Diffusion coefficient of an exclusion process with longer or concerted jumps

Each site of an infinite chain is empty (0) or holds a particle (1). Strings of adjacent sites change at these rates:
0100 ⇌ 0010: 2 both ways
0101 ⇌ 0011: 1 both ways
1100 ⇌ 1010: 1 both ways
1101 ⇌ 1011: 1 both ways
1100 ⇌ 0011: 1 both ways
In equilibrium the sites are independent, and 0, 1 have probabilities 2/3, 1/3. Particles are conserved, so there is no gap: if nothing else is conserved, hydrodynamics predicts that a wave of small wave number k relaxes at the rate Dk². Bound the Green–Kubo coefficient D.

Bounds are rounded outwards (lower ones down, upper ones up). Percentages come from the printed bounds, and the one after “at least” is rounded down.

The density is 1/3, and the particle number's variance per site is χ = 2/9. By the Varadhan–Spohn formula, Dχ is the infimum of ΣPc(d + δG)². The sum is over the forward moves, of probability P, rate c and particle displacement d, and δG is the change in any weighted count G of local patterns. G = 0 gives Dχ ≤ (8/81)(2) + (4/81) + (4/81) + (2/81) + (4/81)(16) = 10/9, so D ≤ 5.

Upper bounds. Let N count a pattern, with * for any site. Scaling one count optimally removes b²/A, where b = ΣPc·d·δG and A = ΣPc·δG². For G = N(1*11) − N(11*1), the flux Pc splits by (d, δG) as (1, −1): 320/6561, (1, 0): 1370/6561, (1, 1): 368/6561, (1, 2): 16/2187, (4, −2): 16/6561, (4, −1): 112/6561, (4, 0): 196/6561. The distinct gains from a pattern of up to 4 sites that contains no 0, alone or less its mirror image:
G | b | A | D ≤
N(1*11) | −8/243 | 632/6561 | 4.950
N(1*11) − N(11*1) | −16/243 | 352/2187 | 4.879

Lower bounds. Take other reversible rates a, of either sign, on the same moves, such that forward minus backward rates in a window equal h(window less its last site) − h(window less its first). Then ΣPa·δG = 0 for every G, and Cauchy–Schwarz gives Dχ ≥ (ΣPad)²/Σ(Pa²/c).
With each rule padded to 4 sites, take a = 5 for 0100→0010, 1 for 0101→0011, 1 for 1100→1010, 4 for 1101→1011, 7 for 1100→0011. Then h = 5[*1*] + 3[*11] + 4[1*1] + 3[11*] − 7[111], where brackets test a pattern. So Dχ ≥ (56/27)²/(112/27), and D ≥ 14/3.
With each rule padded to 6 sites, take a = 11 for 001000→000100, 13 for 001001→000101, 13 for 101000→100100, 15 for 101001→100101, 4 for 001010→000110, 1 for 001011→000111, 6 for 101010→100110, 3 for 101011→100111, 4 for 011000→010100, 6 for 011001→010101, 1 for 111000→110100, 3 for 111001→110101, 11 for 011010→010110, 8 for 011011→010111, 8 for 111010→110110, 5 for 111011→110111, 19 for 011000→000110, 19 for 011001→000111, 19 for 111000→100110, 19 for 111001→100111. Then h = 11[**1**] + 2[**1*1] + 12[**11*] − 5[**111] − 2[*1**1] + 9[*1*1*] + 5[*1*11] + 12[*11**] − 24[*111*] − 2[1**1*] + 2[1*1**] + 5[11*1*] − 5[111**]. So Dχ ≥ (50/9)²/(21242/729), and D ≥ 4.766.

Optimizing over all patterns, or all such rates, within a window:
sites | independent choices of a | D ≥ | D ≤ | seconds
2 | – | – | 5.000 | <0.01
3 | – | – | 5.000 | <0.01
4 | 3 | 4.666 | 4.879 | <0.01
5 | – | – | 4.872 | 0.02
6 | 6 | 4.769 | 4.8673 | 0.07
7 | – | – | 4.8658 | 0.2
8 | 16 | 4.840 | 4.8653 | 1
10 | 54 | 4.8586 | – | 1

So 4.8586 ≤ D ≤ 4.8653, a width of 0.14% of the upper bound. The uncorrelated estimate G = 0 is too high by at least 2.7%. With the same rates at other densities (a on 8 sites, G on 7):
density | bound from G = 0 | D ≥ | D ≤
1/19 | 2.696 | 2.687 | 2.689
1/7 | 3.694 | 3.644 | 3.652
3/5 | 5.000 | 4.826 | 4.853
9/11 | 3.414 | 3.352 | 3.359